Exactly solvable pieces for the spin-3/2 Heisenberg model on the face-centred cubic lattice

Spins 3/2 sit on the infinite face-centred cubic lattice. Its 3D cell has one site (A), and A(1,0,0) is A shifted by (1,0,0) cells. Each cell's six bonds are equivalent, with J = 1: A–A(1,0,0), A–A(0,1,0), A–A(0,0,1), A–A(1,−1,0), A–A(1,0,1), A–A(0,1,1).
H = Σ J Sᵢ·Sⱼ counts each bond once, with ħ = 1. Bound the ground-state energy per site, e.

Decimal bounds are rounded outwards (lower ones down, upper ones up). Gaps and percentages come from the printed numbers.

Let c be the mean of ⟨S·S⟩ over the bonds. There are 6 bonds per site, so e = 6c. An operator inequality on a small piece, averaged over its symmetry copies, constrains c in any state. Minimizing e under such constraints gives a lower bound. A piece's sites are numbered as listed, and a sum of spins shares its letter with its quantum number.

Single bonds allow −15/4 ≤ c ≤ 9/4, so e ≥ −45/2, with the optimum c = −15/4.

Stars.
(a) On the twelve-arm star {A, A(1,0,0), A(−1,0,0), A(0,1,0), A(0,−1,0), A(0,0,1), A(0,0,−1), A(1,−1,0), A(−1,1,0), A(1,0,1), A(−1,0,−1), A(0,1,1), A(0,−1,−1)}, K = S₂+…+S₁₃ and T = S₁+K give S₁·K = (1/2)T(T+1) − (1/2)K(K+1) − 15/8, with minimum −57/2 at (K, T) = (18, 33/2) (next −27 at (17, 31/2), then −51/2 at (16, 29/2)). Its twelve bonds give 12c ≥ −57/2, which the last optimum's −45 violates.
By (a), e = (1/2)(12c) ≥ −57/4, now at c = −19/8.

Simplices.
(b) On the tetrahedron {A, A(1,0,0), A(0,1,0), A(0,0,−1)}, T = S₁+S₂+S₃+S₄ gives S₁·S₂ + S₁·S₃ + S₁·S₄ + S₂·S₃ + S₂·S₄ + S₃·S₄ = (1/2)T(T+1) − 15/2, with minimum −15/2 at T = 0 (next −13/2 at 1, then −9/2 at 2). Its six bonds give 6c ≥ −15/2, which the last optimum's −57/4 violates.
By (b), e = (6c) ≥ −15/2, now at c = −5/4.

Complete multipartite pieces.
(c) On the square pyramid {A(1,0,0), A, A(1,1,1), A(0,1,0), A(1,0,1)}, K = S₂+S₃, L = S₄+S₅ and T = S₁+K+L give S₁·K + S₁·L + K·L = (1/2)T(T+1) − (1/2)L(L+1) − (1/2)K(K+1) − 15/8, with minimum −27/2 at (K, L, T) = (3, 3, 1/2) (next −12 at (3, 3, 3/2)). Its eight bonds give 8c ≥ −27/2, which the last optimum's −10 satisfies.
They gain nothing, as c = −5/4 still satisfies the one inequality kept for these pieces.

Pieces with weighted inner bonds.
(d) On the 6-site piece {A, A(1,0,0), A(0,1,0), A(0,0,−1), A(1,−1,0), A(1,0,1)}, K = S₁+S₂, L = S₃+S₄, M = S₅+S₆, N = L+M and T = K+N give 4K·N + 5S₅·S₆ + 5S₃·S₄ + 5S₁·S₂ = 2T(T+1) − 2N(N+1) + (5/2)M(M+1) + (5/2)L(L+1) + (1/2)K(K+1) − 225/4, with minimum −225/4 at (K, L, M, N, T) = (0, 0, 0, 0, 0) and (3, 2, 2, 4, 1) (next −221/4 at (2, 1, 1, 2, 0)). Its eleven bonds, counted with their weights, give 47c ≥ −225/4, which the last optimum's −235/4 violates.
By (d), e = (6/47)(47c) ≥ −675/94, now at c = −225/188.

Trial states give upper bounds.
Put A up, reversing with each step along the second or third axis. Then 4 of 6 bonds are antiparallel, so c = −3/4 and e ≤ −9/2 = −4.5.
On each antiparallel bond, with i up and j down, now apply exp(−2iθ SˣᵢSʸⱼ), and write s = sin θ, u = cos θ. These gates commute, and a partner of spin S shortens a site's mean spin by u^(2S). Summing 2S over a site's partners gives m = 24. With g = uᵐ⁻¹, a gated bond's ⟨S·S⟩ is multiplied by gᵢgⱼ + s(gᵢ + gⱼ), and any other's by u^(2S) for each partner that its ends don't share:
  c = (3/4)u²⁴ − (3/2)u⁴⁶ − 3su²³
At s = 0.06, c ≈ −0.8350499 and e ≤ −5.0102.

Each row keeps the pieces above it, except in the last column. Gaps run from the exact fractions above to the −5.0102 of the gated state, relative to its magnitude.
pieces added | inequalities kept for these pieces (the strongest for each left side) | e ≥ | gap | e ≥ from these and single bonds
single bonds | 2 | −22.5000 | 349% | −22.5000
stars | 1 | −14.2500 | 184% | −14.2500
simplices | 1 | −7.5000 | 50% | −7.5000
complete multipartite pieces | 1 | −7.5000 | 50% | −10.1250
pieces with weighted inner bonds | 2 | −7.1809 | 43% | −7.1809
The last column also rests on:
  for complete multipartite pieces, e = (3/4)(8c) ≥ −81/8
Of the inequalities kept in all rows together, one isn't printed above, as no bound in the table needs it.

So −7.1809 ≤ e ≤ −5.0102.